A local energy with a node for a sum of exponentials

(a) A particle in three dimensions has H = −∇² + V with V = −36e^(−r) + 10e^(−3r) (ħ²/2m = 1). E₀ < E₁ < … are its levels among s states. Bound the excited level E₁.
(b) As in (a), with V = −60e^(−r) + 10e^(−3r).

Bounds are rounded outwards (lower ones down, upper ones up). Gaps and percentages come from the rounded numbers as printed.

(a) On u = rψ, with u(0) = 0, H acts as −u″ + Vu. Put z = 1 − e^(−r) ∈ (0, 1), so that z′ = 1 − z and V = −26 + 6z + 30z² − 10z³.

Let ξ = P exp(−∫W dr) have one node. States that vanish at ξ's node form a subspace of codimension one, on which Barta's argument works on each side, so E₁ ≥ inf U with U = Hξ/ξ = V + W′ − W² + (2WP′ − P″)/P. W is chosen to cancel the pole, and primes mean d/dr.

Take P = z − 13/25 and W = −247/(250z) − 17/25 + 4z. Then
  2WP′ − P″ = −247/(125z) + 202/125 + 209z/25 − 8z² = (19/(5z) + 21/5 − 8z)(z − 13/25)
  V + W′ − W² = 741/(62500z²) − 14573/(6250z) − 9099/625 + 186z/25 + 14z² − 10z³
  U = 741/(62500z²) + 9177/(6250z) − 6474/625 − 14z/25 + 14z² − 10z³
  z²(U + 136/25) = 741/62500 + 9177z/6250 − 3074z²/625 − 14z³/25 + 14z⁴ − 10z⁵ = (1 − z)[10z²(z − 1/2)² + 6z(z − 99/200)² + 33z/4000 + 63/6250] + 111/62500 ≥ 0
so E₁ ≥ −136/25 = −5.44.

Upper bound. The eigenvalues of H on any two-dimensional subspace, its Ritz values, lie above E₀ and E₁ in turn. Take φ = z e^(−r) and the orthogonal χ = (z − 3/5)φ. Matrix elements are taken as (g, Hh) = ∫(g′h′ + Vgh). Averaging over the normalized φ², ⟨zⁿ⁺¹⟩/⟨zⁿ⟩ = (n + 3)/(n + 5), so ⟨1/z²⟩ = 6, ⟨1/z⟩ = 2, ⟨z⟩ = 3/5, ⟨z²⟩ = 2/5, ⟨z³⟩ = 2/7, ⟨z⁴⟩ = 3/14 and ⟨z⁵⟩ = 1/6. Then
  (φ, Hφ) = ⟨1/z² − 4/z − 22 + 6z + 30z² − 10z³⟩ = 6 − 8 − 22 + 18/5 + 12 − 20/7 = −394/35
  (φ, Hχ) = ⟨−3/(5z²) + 22/(5z) + 31/5 − 118z/5 − 12z² + 36z³ − 10z⁴⟩ = −18/5 + 44/5 + 31/5 − 354/25 − 24/5 + 72/7 − 15/7 = 102/175
  (χ, Hχ) = ⟨9/(25z²) − 96/(25z) + 112/25 + 354z/25 − 67z²/5 − 168z³/5 + 42z⁴ − 10z⁵⟩ = 54/25 − 192/25 + 112/25 + 1062/125 − 134/25 − 48/5 + 9 − 5/3 = −64/375
  ‖χ‖² = ⟨9/25 − 6z/5 + z²⟩ = 9/25 − 18/25 + 2/5 = 1/25
The Ritz values solve (E + 394/35)(E + 64/15) = 10404/1225, so E₀ ≤ −163/21 − √((367/105)² + 10404/1225) < −12.31 and E₁ ≤ −163/21 + √((367/105)² + 10404/1225) < −3.21.

So −5.44 ≤ E₁ ≤ −3.21, a gap of 27% of the spacing E₁ − E₀ (8.26). Numerically (uncertified) E₁ ≈ −4.867. On the same scale the lower bound misses it by 6.9%, and the upper by 20%.

(b) Put z = 1 − e^(−r) ∈ (0, 1), so that z′ = 1 − z and V = −50 + 30z + 30z² − 10z³.

Take P = z − 2/5 and W = 19z/4 − 24/(25z). Then
  2WP′ − P″ = −48/(25z) + 73/25 + 17z/2 − 19z²/2 = (24/(5z) + 47/10 − 19z/2)(z − 2/5)
  V + W′ − W² = 24/(625z²) − 24/(25z) − 3613/100 + 101z/4 + 119z²/16 − 10z³
  U = 24/(625z²) + 96/(25z) − 3143/100 + 63z/4 + 119z²/16 − 10z³
  z²(U + 61/4) = 24/625 + 96z/25 − 809z²/50 + 63z³/4 + 119z⁴/16 − 10z⁵ = (z − 1/2)²[z(1 − z)(201/16 + 10z) + 25z/8 + 237/1600] + 219/160000 + 53z/800 ≥ 0
so E₁ ≥ −61/4 > −15.3.

Upper bound. Take φ = z e^(−r) and the orthogonal χ = (z − 3/5)φ. Averaging over the normalized φ², ⟨zⁿ⁺¹⟩/⟨zⁿ⟩ = (n + 3)/(n + 5), so ⟨1/z²⟩ = 6, ⟨1/z⟩ = 2, ⟨z⟩ = 3/5, ⟨z²⟩ = 2/5, ⟨z³⟩ = 2/7, ⟨z⁴⟩ = 3/14 and ⟨z⁵⟩ = 1/6. Then
  (φ, Hφ) = ⟨1/z² − 4/z − 46 + 30z + 30z² − 10z³⟩ = 6 − 8 − 46 + 18 + 12 − 20/7 = −146/7
  (φ, Hχ) = ⟨−3/(5z²) + 22/(5z) + 103/5 − 62z + 12z² + 36z³ − 10z⁴⟩ = −18/5 + 44/5 + 103/5 − 186/5 + 24/5 + 72/7 − 15/7 = 54/35
  (χ, Hχ) = ⟨9/(25z²) − 96/(25z) − 104/25 + 258z/5 − 331z²/5 − 48z³/5 + 42z⁴ − 10z⁵⟩ = 54/25 − 192/25 − 104/25 + 774/25 − 662/25 − 96/35 + 9 − 5/3 = −64/105
  ‖χ‖² = ⟨9/25 − 6z/5 + z²⟩ = 9/25 − 18/25 + 2/5 = 1/25
The Ritz values solve (E + 146/7)(E + 320/21) = 2916/49, so E₀ ≤ −379/21 − √((59/21)² + 2916/49) < −26.2 and E₁ ≤ −379/21 + √((59/21)² + 2916/49) < −9.8.

So −15.3 ≤ E₁ ≤ −9.8, a gap of 40% of the spacing E₁ − E₀ (13.9). Numerically (uncertified) E₁ ≈ −13.13. On the same scale the lower bound misses it by 16%, and the upper by 24%.